Proving Temple's hypothesis for ¹A₁g, ³E₁u and ¹E₁u in H₈⁶⁺ (regular octagon, R = 1.25 bohr)

Two electrons move in the continuum around fixed nuclei: H(1), H(2), H(3), H(4), H(5), H(6), H(7) and H(8) go round a regular octagon of side R, where R = 1.25. In atomic units Ĥ = h₁ + h₂ + 1/r₁₂, with h = −∇²/2 − 1/r_H(1) − 1/r_H(2) − 1/r_H(3) − 1/r_H(4) − 1/r_H(5) − 1/r_H(6) − 1/r_H(7) − 1/r_H(8). Energies omit the nuclear repulsion, 8·1/1.25 + 8·1/2.31 + 8·1/3.018 + 4·1/3.266 ≈ 13.739. The point group is D8h, with H(1) at (1.63, 0, 0) and the others placed by symmetry. In each of the sectors ¹A₁g (totally symmetric), ³E₁u (transforming like x) and ¹E₁u, the levels are E₀ ≤ E₁ ≤ …, with each multiplet counted once. How much repulsion must a bound on E₁ keep for Temple's inequality to bound E₀?

Bounds are rounded outwards (lower ones and ρ down, upper ones up). Gaps and widths come from the printed numbers, and the gaps are rounded up.

For a normalized ψ of K symmetrized correlated Gaussians, λ = ⟨Ĥ⟩ is an upper bound and r = (Ĥ − λ)ψ is the residual. If λ < ρ ≤ E₁, then (Ĥ − E₀)(Ĥ − ρ) ≥ 0, which gives Temple's E₀ ≥ λ − ‖r‖²/(ρ − λ). Even with half its kinetic energy, h is certified to stay above −5.3. So with T the electrons' kinetic energy and any s > 0, Ĥ + c ≥ (T + s)/2 for c = 10.6 + s/2. Dividing the product by Ĥ + c discounts the residual's short wavelengths, and gives the weighted bound E₀ ≥ λ − μ(ρ + c)/(ρ − λ) for a certified μ ≥ 2⟨r|(T + s)⁻¹|r⟩. Both norms are rounded up far enough to cover the rounding of λ.

The states of h below −1.56 are counted by the eigenvalues above 1 of its Birman–Schwinger kernel. Expanding that in 1120 Sturmians, with a bound on the rest, shows that eigenvalue number 25 is at most 0.982, so there are only 24: 4×a₁g + 3×e₁u + 2×e₂g + 3×a₂u + e₁g + e₃u + e₂u + b₁g. Gaussian orbitals |i⟩ approximate those, and e₁g + a₁g + e₃u + e₁u + b₁g more, marked °, allow for correlation. Bounds on their residuals prove h ≥ Σ eᵢ|i⟩⟨i| − 1.56(1 − P), where P projects on all 32. These are the main ones used below, with their radius about the centre of charge and their e:

orbital | √⟨r²⟩ | e
1a₁g | 1.52 | −4.369
1e₁u | 1.74 | −3.895
1e₂g | 1.96 | −3.178
2a₁g | 2.0 | −2.752
1e₃u | 2.3 | −2.343
2e₁u | 2.9 | −2.117
2e₂g | 3.5 | −1.724
2e₃u° | 2.7 | −1.260

Without repulsion a configuration has its bare energy, the sum of its e. A state with an electron outside P is only known to lie above −4.369 − 1.56 = −5.929, a ceiling on every bound from these orbitals. Bazley's projection restores part of the repulsion: by Cauchy–Schwarz, 1/r₁₂ is at least the operator that is (Q r₁₂ Q)⁻¹ on a set Q of configurations and 0 elsewhere, so that replacement lowers every level. A bound is set either by an eigenvalue of the matrix inside Q or by something left outside. Q starts from the lowest two configurations. Each later step adds the lowest one outside if that holds the bound down, and otherwise the one that gains most at that step. The first few give a certificate: with their bare energies D on a diagonal and a rounded matrix M ≥ Q r₁₂ Q, completing squares in D + M⁻¹ − x leaves as many negative ones as there are eigenvalues below x. That is done with the exact M⁻¹ and shown rounded, without terms under 0.0005, and rounding M and x can leave it a little below the table's row for the same configurations. The conclusions use each table's last row, and not these short certificates. Each table also shows how far below λ the two bounds on E₀ fall with that ρ, rounded up.

¹A₁g has 5·6/2 (a₁g⊗a₁g) + 4·5/2 (e₁u⊗e₁u) + 2·3/2 (e₂g⊗e₂g) + 3·4/2 (a₂u⊗a₂u) + 2·3/2 (e₁g⊗e₁g) + 2·3/2 (e₃u⊗e₃u) + 1·2/2 (e₂u⊗e₂u) + 2·3/2 (b₁g⊗b₁g) = 44 configurations. With K = 64 (99 s), λ = −8.1632157, ‖r‖² = 0.0433, s = 1, c = 11.1 and μ = 2.27×10⁻⁵.

added to Q | its bare energy | ρ set by | ρ | ρ − λ | Temple gap | weighted gap
nothing |  | (1e₁u)² | −7.790 | 0.3732157 | 0.117 | 0.0002014
(1a₁g)² | −4.369 − 4.369 = −8.738 | (1e₁u)² | −7.790 | 0.3732157 | 0.117 | 0.0002014
(1e₁u)² | −3.895 − 3.895 = −7.790 | Q's matrix | −7.259 | 0.9042157 | 0.0479 | 0.0000965
(1e₂g)² | −3.178 − 3.178 = −6.356 | Q's matrix | −7.227 | 0.9362157 | 0.0463 | 0.0000940
1e₁u 2e₁u | −3.895 − 2.117 = −6.012 | Q's matrix | −7.215 | 0.9482157 | 0.0457 | 0.0000931
(1e₃u)² | −2.343 − 2.343 = −4.686 | Q's matrix | −7.211 | 0.9522157 | 0.0455 | 0.0000928
(2a₁g)² | −2.752 − 2.752 = −5.504 | Q's matrix | −7.207 | 0.9562157 | 0.0453 | 0.0000925
all 44 |  | Q's matrix | −7.181 | 0.9822157 | 0.0441 | 0.0000906

Dropping the repulsion already gives ρ > λ. For the first three, with x = −7.228:

rows of M | rows of M⁻¹, to four decimals | diagonal of D + M⁻¹ − x
1.977  −0.637  −0.085 | 0.5669  0.1813  0.0614 | −0.9431
−0.637  2.193  −0.595 | 0.1813  0.5450  0.1337 | −0.0170
−0.085  −0.595  2.540 | 0.0614  0.1337  0.4271 | 1.2991

The quadratic form is about 1.299(v₃ + 0.047v₁ + 0.103v₂)² − 0.946(v₁ − 0.185v₂)² + 0.0016v₂². Outside Q nothing is below 1a₁g 2a₁g at −7.121, so E₁ ≥ −7.228, against the table's −7.227.

³E₁u has 5·4 (a₁g⊗e₁u) + 4·2 (e₁u⊗e₂g) + 2·2 (e₂g⊗e₃u) + 3·2 (a₂u⊗e₁g) + 2·1 (e₁g⊗e₂u) + 2·2 (e₃u⊗b₁g) = 44 configurations. With K = 64 (68 s), λ = −7.842674, ‖r‖² = 0.0507, s = 2, c = 11.6 and μ = 4.46×10⁻⁵.

added to Q | its bare energy | ρ set by | ρ | ρ − λ | Temple gap | weighted gap
nothing |  | 1e₁u 1e₂g | −7.073 | 0.769674 | 0.0659 | 0.000263
1a₁g 1e₁u | −4.369 − 3.895 = −8.264 | 1e₁u 1e₂g | −7.073 | 0.769674 | 0.0659 | 0.000263
1e₁u 1e₂g | −3.895 − 3.178 = −7.073 | Q's matrix | −6.648 | 1.194674 | 0.0425 | 0.000185
1e₂g 1e₃u | −3.178 − 2.343 = −5.521 | 1e₁u 2a₁g | −6.647 | 1.195674 | 0.0425 | 0.000185
1e₁u 2a₁g | −3.895 − 2.752 = −6.647 | Q's matrix | −6.629 | 1.213674 | 0.0418 | 0.000183
1e₁u 2e₂g | −3.895 − 1.724 = −5.619 | Q's matrix | −6.625 | 1.217674 | 0.0417 | 0.000183
1e₂g 2e₁u | −3.178 − 2.117 = −5.295 | Q's matrix | −6.621 | 1.221674 | 0.0416 | 0.000182
all 44 |  | Q's matrix | −6.613 | 1.229674 | 0.0413 | 0.000181

Dropping the repulsion already gives ρ > λ. For the first three, with x = −6.632:

rows of M | rows of M⁻¹, to four decimals | diagonal of D + M⁻¹ − x
2.60  −0.44  −0.05 | 0.3981  0.0768  0.0235 | −1.2339
−0.44  2.46  −0.59 | 0.0768  0.4431  0.0954 | 0.0021
−0.05  −0.59  2.78 | 0.0235  0.0954  0.3804 | 1.4914

The quadratic form is about 1.491(v₃ + 0.016v₁ + 0.064v₂)² − 1.234(v₁ − 0.061v₂)² + 0.0006v₂². Outside Q nothing is below 1e₁u 2a₁g at −6.647, so E₁ ≥ −6.647.

¹E₁u has 5·4 (a₁g⊗e₁u) + 4·2 (e₁u⊗e₂g) + 2·2 (e₂g⊗e₃u) + 3·2 (a₂u⊗e₁g) + 2·1 (e₁g⊗e₂u) + 2·2 (e₃u⊗b₁g) = 44 configurations. With K = 64 (63 s), λ = −7.575531, ‖r‖² = 0.0681, s = 2, c = 11.6 and μ = 9.42×10⁻⁵.

added to Q | its bare energy | ρ set by | ρ | ρ − λ | Temple gap | weighted gap
nothing |  | 1e₁u 1e₂g | −7.073 | 0.502531 | 0.136 | 0.000849
1a₁g 1e₁u | −4.369 − 3.895 = −8.264 | 1e₁u 1e₂g | −7.073 | 0.502531 | 0.136 | 0.000849
1e₁u 1e₂g | −3.895 − 3.178 = −7.073 | 1e₁u 2a₁g | −6.647 | 0.928531 | 0.0734 | 0.000503
1e₁u 2a₁g | −3.895 − 2.752 = −6.647 | Q's matrix | −6.596 | 0.979531 | 0.0696 | 0.000482
1e₂g 1e₃u | −3.178 − 2.343 = −5.521 | Q's matrix | −6.569 | 1.006531 | 0.0677 | 0.000471
1e₁u 2e₂g | −3.895 − 1.724 = −5.619 | Q's matrix | −6.563 | 1.012531 | 0.0673 | 0.000469
1e₂g 2e₃u° | −3.178 − 1.260 = −4.438 | Q's matrix | −6.559 | 1.016531 | 0.0670 | 0.000468
all 44 |  | Q's matrix | −6.540 | 1.035531 | 0.0658 | 0.000461

Dropping the repulsion already gives ρ > λ. For the first three, with x = −6.597:

rows of M | rows of M⁻¹, to four decimals | diagonal of D + M⁻¹ − x
1.684  −0.573  0.039 | 0.6467  0.1562  0.0103 | −1.0203
−0.573  2.393  −0.313 | 0.1562  0.4632  0.0604 | −0.0128
0.039  −0.313  2.301 | 0.0103  0.0604  0.4426 | 0.3926

The quadratic form is about −1.020(v₁ − 0.153v₂ − 0.010v₃)² + 0.393(v₃ + 0.158v₂)² + 0.0013v₂². Outside Q nothing is below 1a₁g 2e₁u at −6.486, so E₁ ≥ −6.597, against the table's −6.596.

Below, E₀ is enclosed by λ and the smallest gap. Separate Ritz calculations bound E₁ from above. The width of E₀'s enclosure is given relative to the ionization energy (the ion's ground energy, from a separate trial function, less this level's upper bound: −4.367 + 8.163 = 3.796 for ¹A₁g, −4.367 + 7.842 = 3.475 for ³E₁u, −4.367 + 7.575 = 3.208 for ¹E₁u).

sector | leading configurations of E₀ → E₁ (uncertified) | E₀ | width | E₁ | E₁ − E₀
¹A₁g | (1a₁g)² (94%) → (1e₁u)² (90%) | [−8.1633063, −8.1632157] | 0.0024% | [−7.181, −7.134] | [0.982, 1.030]
³E₁u | 1a₁g 1e₁u (99%) → 1e₁u 1e₂g (98%) | [−7.842855, −7.842674] | 0.0052% | [−6.613, −6.593] | [1.229, 1.250]
¹E₁u | 1a₁g 1e₁u (94%) → 1e₁u 1e₂g (86%) | [−7.575992, −7.575531] | 0.014% | [−6.54, −6.489] | [1.035, 1.087]

The second Ritz value of ψ's Gaussians, −6.581 in ³E₁u and −6.459 in ¹E₁u, is above E₁ and would be a false ρ. The lowest triplet is ³E₁u, as the same methods give ³A₂g ≥ −7.332, ³E₂g ≥ −7.094, ³A₂u ≥ −6.836 and at least −6.725 in every other sector.